Temple and Schur bounds for Cu₃NiCr as a cubane with a dangling site

Sites 1, 2, 3 are Cu²⁺ (s = 1/2); site 4 is Ni²⁺ (s = 1); site 5 is Cr³⁺ (s = 3/2). H = Σ J Sᵢ·Sⱼ over 7 bonds (model values, cm⁻¹):
J = 60 on 1–3, 2–3
J = 40 on 1–2
J = 20 on 1–4, 2–4, 3–4
J = 16 on 4–5
Bound E(S), the lowest energy of total spin S, and find the ground state's spin.

Bounds are rounded outwards (lower ones down, upper ones up), and the terms of Schur's sum are rounded up. Errors and differences come from the printed numbers.

With S(…) summing spins, H is H₀ = 40 S₁·S₂ + 60 S(1,2)·S₃ + 16 S(1,2,3,5)·S₄ plus V = 4 S₁·S₄ + 4 S₂·S₄ + 4 S₃·S₄. If S(1,2), S(1,2,3) and S(1,2,3,5) have spins a, b and c, H₀ has Kambe's levels ε = −10 a(a+1) + 30 b(b+1) − 8 c(c+1) + 8 S(S+1) − 68.5. Piece by piece,
  4 S₄·S(1,2,3) ≥ −4×1×(3/2 + 1) = −10
So V ≥ −10.

By Weyl, a sector's nth level is at least its nth ε − 10; ρ is this bound for n = 2. Its first Kambe state has ⟨H⟩ = η ≥ E, where each bond of V adds J × projection factors × the dot product of the groups it joins. V's squared elements w to other states follow from 6j symbols, and only nonzero ones are listed. Temple gives E ≥ η − Σw/(ρ − η) if η < ρ. The Schur complement gives E ≥ L if L < ρ and Σ w/(ε − 10 − L) ≤ η − L.

S = 1, 7 multiplets: (a, b, c) = (1, 1/2, 2) at ε = −98, (0, 1/2, 2) at −78, (1, 1/2, 1) at −66, (0, 1/2, 1) at −46, …
  η = −98 + 4×(1/6)×(−3) + 4×(1/6)×(−3) + 4×(−1/12)×(−3) = −101, and ρ = −88.
  To (1, 1/2, 1) at −66: w = (2×4 + 2×4 − 4)²×5/144 = 5
  Temple: E ≥ −101 − 5/13 ≥ −101.385.
  Schur: L = −101.199 works, as 5/25.199 ≤ 0.1985 ≤ 0.199.

S = 0, 3 multiplets: (a, b, c) = (1, 1/2, 1) at ε = −82, (0, 1/2, 1) at −62, (1, 3/2, 1) at 8.
  η = −82 + 4×(−1/6)×(−2) + 4×(−1/6)×(−2) + 4×(1/12)×(−2) = −80, and ρ = −72.
  Every w vanishes, so E = η.

Diagonalization certifies −101.138358 ≤ E(1) ≤ −101.138357. Errors from that upper end, relative to η − E ≈ −101 + 101.138357 = 0.138357, with Schur and Ritz keeping the lowest Kambe states exactly:
  Weyl: ≥ −108 (4959%)
  Temple: ≥ −101.385 (178%)
  1 to 2 states: ≥ −101.199 (44%), ≤ −101 (100%)
  3 states: ≥ −101.138358 (<0.01%), ≤ −101.138357 (<0.01%)
Second-order perturbation theory, −101 − 5/32 ≈ −101.156, is too low by 13% of η − E.

For other spins Weyl gives E(2) ≥ −76 from (1, 1/2, 2), E(3) ≥ −28 from (1, 1/2, 2), E(4) ≥ 78 from (1, 3/2, 3). So S = 1 is lowest, by between −80 + 101.138357 = 21.138357 and −80 + 101.138358 = 21.138358 cm⁻¹.